Temple's inequality for a linear-plus-quadratic potential in three dimensions

(a) A particle in three dimensions has H = −∇² + V with V = r² − r (ħ²/2m = 1). E₀ is its lowest energy. Enclose E₀ from the mean and variance of H in simple states, with a proved bound on the next level.
(b) E₀ is its lowest energy with angular momentum ℓ = 1. The rest is as in (a).

Bounds are rounded outwards (lower ones down, upper ones up), ρ is rounded down, and energy variances are rounded up. Gaps and percentages come from the rounded numbers as printed.

(a) The ground state has no node, so work among radial states. Here ∇²ψ = ψ″ + 2ψ′/r, with weight r².

Let E₁ be the next level in this sector. The harmonic potential V₀ = 16r²/25 has levels eₙ = (4/5)(4n + 3). Since
  V − V₀ + 25/36 = 9r²/25 − r + 25/36 = (9/25)(r − 25/18)² ≥ 0
min–max gives E₁ ≥ 28/5 − 25/36 = 883/180.

If E₁ ≥ ρ, then (H − E₀)(H − ρ) ≥ 0, so a state of mean energy η < ρ and variance σ² gives Temple's bounds η − σ²/(ρ − η) ≤ E₀ ≤ η. Take ρ = 29/6.

For ψ = φ = e^(−r), (H + 1)ψ = (r² − r + 2/r)φ. Averaging over the normalized φ², ⟨rⁿ⁺¹⟩/⟨rⁿ⟩ = (n + 3)/2, so ⟨1/r²⟩ = 2, ⟨1/r⟩ = 1, ⟨r⟩ = 3/2, ⟨r²⟩ = 3, ⟨r³⟩ = 15/2 and ⟨r⁴⟩ = 45/2. Then
  (ψ, (H + 1)ψ) = ⟨r² − r + 2/r⟩ = 3 − 3/2 + 2 = 7/2
  ‖(H + 1)ψ‖² = ⟨r⁴ − 2r³ + r² + 4r − 4 + 4/r²⟩ = 45/2 − 15 + 3 + 6 − 4 + 8 = 41/2
so η = −1 + 7/2 = 5/2 and σ² = 41/2 − (7/2)² = 33/4. Thus E₀ ≥ 5/2 − (33/4)/(29/6 − 5/2) = −29/28 > −1.04.

For ψ = (1 + 3r)φ with φ = e^(−2r), (H − 2)ψ = (3r³ − 2r² − 19r + 18 − 2/r)φ. Averaging over the normalized φ², ⟨rⁿ⁺¹⟩/⟨rⁿ⟩ = (n + 3)/4, so ⟨1/r²⟩ = 8, ⟨1/r⟩ = 2, ⟨r⟩ = 3/4, ⟨r²⟩ = 3/4, ⟨r³⟩ = 15/16, ⟨r⁴⟩ = 45/32, ⟨r⁵⟩ = 315/128 and ⟨r⁶⟩ = 315/64. Then
  ‖ψ‖² = ⟨9r² + 6r + 1⟩ = 27/4 + 9/2 + 1 = 49/4
  (ψ, (H − 2)ψ) = ⟨9r⁴ − 3r³ − 59r² + 35r + 12 − 2/r⟩ = 405/32 − 45/16 − 177/4 + 105/4 + 12 − 4 = −5/32
  ‖(H − 2)ψ‖² = ⟨9r⁶ − 12r⁵ − 110r⁴ + 184r³ + 277r² − 676r + 400 − 72/r + 4/r²⟩ = 2835/64 − 945/32 − 2475/16 + 345/2 + 831/4 − 507 + 400 − 144 + 32 = 1365/64
so η = 2 + (−5/32)/(49/4) = 779/392 and σ² = (1365/64)/(49/4) − (5/392)² < 1.75. Thus E₀ ≥ 779/392 − 1.75/(29/6 − 779/392) > 1.37.

So 1.37 ≤ E₀ ≤ 1.99, a gap of 30% of the zero-point energy (2.06). Numerically (uncertified) E₀ ≈ 1.811. On the same scale the lower bounds −1.04 and 1.37 miss it by 138% and 21%, and the upper bounds 2.50 and 1.99 by 33% and 8.7%. By Eckart's inequality the last state has a squared overlap of at least (ρ − η)/(ρ − E₀) ≥ (3347/1176)/(29/6 − 1.37) ≥ 0.82 with the true one.

(b) Writing ψ = rYf(r), with Y a spherical harmonic, makes f a radial function in 5 dimensions, with ∇²f = f″ + 4f′/r and weight r⁴.

The harmonic potential V₀ = 25r²/36 has levels eₙ = (5/6)(4n + 5). Since
  V − V₀ + 5/6 = 11r²/36 − r + 5/6 = (3/10)(r − 5/3)² + r²/180 ≥ 0
min–max gives E₁ ≥ 15/2 − 5/6 = 20/3.

Take ρ = 20/3.

For f = φ = e^(−3r/2), (H + 9/4)f = (r² − r + 6/r)φ. Averaging over the normalized φ², ⟨rⁿ⁺¹⟩/⟨rⁿ⟩ = (n + 5)/3, so ⟨1/r²⟩ = 3/4, ⟨1/r⟩ = 3/4, ⟨r⟩ = 5/3, ⟨r²⟩ = 10/3, ⟨r³⟩ = 70/9 and ⟨r⁴⟩ = 560/27. Then
  (f, (H + 9/4)f) = ⟨r² − r + 6/r⟩ = 10/3 − 5/3 + 9/2 = 37/6
  ‖(H + 9/4)f‖² = ⟨r⁴ − 2r³ + r² + 12r − 12 + 36/r²⟩ = 560/27 − 140/9 + 10/3 + 20 − 12 + 27 = 1175/27
so η = −9/4 + 37/6 = 47/12 and σ² = 1175/27 − (37/6)² = 593/108. Thus E₀ ≥ 47/12 − (593/108)/(20/3 − 47/12) = 2281/1188 > 1.92.

For f = (1 + 8r)φ with φ = e^(−2r), (H − 4)f = (8r³ − 7r² − 65r + 88 − 24/r)φ. Averaging over the normalized φ², ⟨rⁿ⁺¹⟩/⟨rⁿ⟩ = (n + 5)/4, so ⟨1/r²⟩ = 4/3, ⟨1/r⟩ = 1, ⟨r⟩ = 5/4, ⟨r²⟩ = 15/8, ⟨r³⟩ = 105/32, ⟨r⁴⟩ = 105/16, ⟨r⁵⟩ = 945/64 and ⟨r⁶⟩ = 4725/128. Then
  ‖f‖² = ⟨64r² + 16r + 1⟩ = 120 + 20 + 1 = 141
  (f, (H − 4)f) = ⟨64r⁴ − 48r³ − 527r² + 639r − 104 − 24/r⟩ = 420 − 315/2 − 7905/8 + 3195/4 − 104 − 24 = −439/8
  ‖(H − 4)f‖² = ⟨64r⁶ − 112r⁵ − 991r⁴ + 2318r³ + 2609r² − 11104r + 10864 − 4224/r + 576/r²⟩ = 4725/2 − 6615/4 − 104055/16 + 121695/16 + 39135/8 − 13880 + 10864 − 4224 + 768 = 1849/8
so η = 4 + (−439/8)/141 = 4073/1128 and σ² = (1849/8)/141 − (439/1128)² < 1.49. Thus E₀ ≥ 4073/1128 − 1.49/(20/3 − 4073/1128) > 3.12.

So 3.12 ≤ E₀ ≤ 3.62, a gap of 14% of the height above the bottom of the well (3.68). Numerically (uncertified) E₀ ≈ 3.433. On the same scale the lower bounds 1.92 and 3.12 miss it by 41% and 8.5%, and the upper bounds 3.92 and 3.62 by 13% and 5.1%. By Eckart's inequality the last state has a squared overlap of at least (ρ − η)/(ρ − E₀) ≥ (1149/376)/(20/3 − 3.12) ≥ 0.86 with the true one.